Band bottom of a rectangular array of quantum dots with plane group p2mm

A particle in the infinite continuum has H = −∇²/(4π²) + V. The cell is spanned by perpendicular vectors of lengths 1 and 1.25. With centres in fractional coordinates, V = −1 in discs of radius 0.16 centred at (0.2, 0.2), (0.2, 0.8), (0.8, 0.2) and (0.8, 0.8); and V = 0 elsewhere. Bound its least energy E₀.

Bounds are rounded outwards (lower ones down, upper ones up), and each term in a sum's upper bound is rounded up. Percentage widths come from the printed numbers.

The discs fill f = 4×π×0.16²/1.25 ≈ 0.25736 of the cell. So ⟨V⟩ ≈ −0.25736, its variance is σ² ≈ 0.19113, and −1 ≤ E₀ ≤ −0.2573. Wave vectors are listed in the reciprocal basis, so exp(2πi G·r) is periodic for integers G = (h, j), and |G|² = h² + 0.64j². The ground state is periodic, and every wave but the constant has kinetic energy t = |G|² ≥ 0.64. Temple's bound fails, since 0.64 − 1 doesn't exceed ⟨V⟩. Capping all those t at 0.64 lowers H to 0.64 + V minus 0.64 times the projector on the constant. So E is a lower bound if 0.64 + V − E is positive, with harmonic mean at least 0.64. At E = −0.624 that mean is 1/(0.25736/0.264 + 0.74264/1.264) ≈ 0.64005.

The Fourier coefficients are V(G) = V f F S, where F = 2J₁(x)/x at x = 2π|G| × radius, and S is the mean of exp(−2πi G·r) over the centres. Let w sum |V(G)|² over a set of equivalent G, so that by Parseval the w total σ². Off the constant, H ≥ t − 1, so by the Schur complement any E below −0.36 with Σ w/(t − 1 − E) ≤ ⟨V⟩ − E is a lower bound. Try E = −0.4491, with F and w calculated from unrounded values:

G | count | t | x | F | S | w | w/(t − 0.5509) ≤
(0, 1) | 2 | 0.64 | 0.80 | 0.921 | 0.309 | 0.010737 | 0.12051
(1, 0) | 2 | 1 | 1.01 | 0.879 | 0.309 | 0.009771 | 0.02176
(1, 1) | 4 | 1.64 | 1.29 | 0.807 | 0.095 | 0.00157 | 0.00145
(0, 2) | 2 | 2.56 | 1.61 | 0.710 | −0.809 | 0.04366 | 0.02174
(1, 2) | 4 | 3.56 | 1.90 | 0.613 | −0.25 | 0.00622 | 0.00207
(2, 0) | 2 | 4 | 2.01 | 0.573 | −0.809 | 0.02846 | 0.00826
(2, 1) | 4 | 4.64 | 2.17 | 0.518 | −0.25 | 0.00444 | 0.00109
(0, 3) | 2 | 5.76 | 2.41 | 0.429 | −0.809 | 0.01595 | 0.00307

The remaining 0.07032, or 37% of σ², has t ≥ 6.56 and adds at most 0.01171. The total, 0.19166, is under ⟨V⟩ − E ≥ 0.19174, so E₀ ≥ −0.4491, which beats −0.624.

In real space, cut out a disc of radius 0.2 around each dot, with a free (Neumann) wall, which can only lower the energy. These don't overlap, and H ≥ 0 between them. At E = −0.6539 the radial solution J₀(qr) has q ≈ 3.6964, no node, and u′/u ≈ −1.1438 at r = 0.16. The outer solution, with decay rate 5.0808 and no slope at the wall, has the lower value −1.1441 there. Joined, they make a positive u with Hu ≥ Eu, so E₀ ≥ −0.6539, which is no better than −0.4491.

Now keep all waves below t = Λ, and write [g] for a function's matrix in them. Schur's bound subtracts ([V²] − [V]²)/(Λ − 1 − E) from [V]. Capping the kinetic energy at Λ replaces [V] by [1/(Λ + V − E)]⁻¹ − Λ + E, since a positive g is at least [1/g]⁻¹. Either way, E is a lower bound if t plus that matrix has no eigenvalue below E.

waves | Λ | Ritz (upper) | Schur | capped | width/(⟨V⟩ − E₀) | time
1 | 0.640 | −0.25 | −0.75 | −0.63 | 585% | 3 ms
9 | 2.56 | −0.281 | −0.383 | −0.368 | 134% | 3 ms
23 | 6.56 | −0.315 | −0.333 | −0.331 | 25% | 3 ms
71 | 18.6 | −0.3213 | −0.3243 | −0.3243 | 4.6% | 9 ms
199 | 51.6 | −0.32221 | −0.32279 | −0.32278 | 0.88% | 42 ms
603 | 153 | −0.32237 | −0.32248 | −0.32248 | 0.17% | 0.5 s

So −0.32248 ≤ E₀ ≤ −0.32237. The table's percentages take ⟨V⟩ − E₀ as 0.06501. From 71 waves on, the width falls about as Λ^−1.6. The Ritz state has kinetic energy 0.067, and 39% of its weight in the discs, which fill 26%.

Second-order perturbation theory has Σw/t ≈ 0.01678 + 0.00977 + 0.00096 + 0.01705 + 0.00175 + 0.00712 + 0.00096 + 0.00277, plus at most 0.01072. Its energy, in [−0.3253, −0.3145], isn't placed on either side of E₀ by these bounds.

At other strengths:

V scaled by | ⟨V⟩ | capped, one wave | E₀ from 199 waves
−1 | 0.2574 | 0.1074 | [0.20151, 0.20185]
0.25 | −0.0643 | −0.0865 | [−0.06830, −0.06826]
1 | −0.2574 | −0.6240 | [−0.32278, −0.32221]
4 | −1.0294 | −3.5459 | [−2.0112, −2.0013]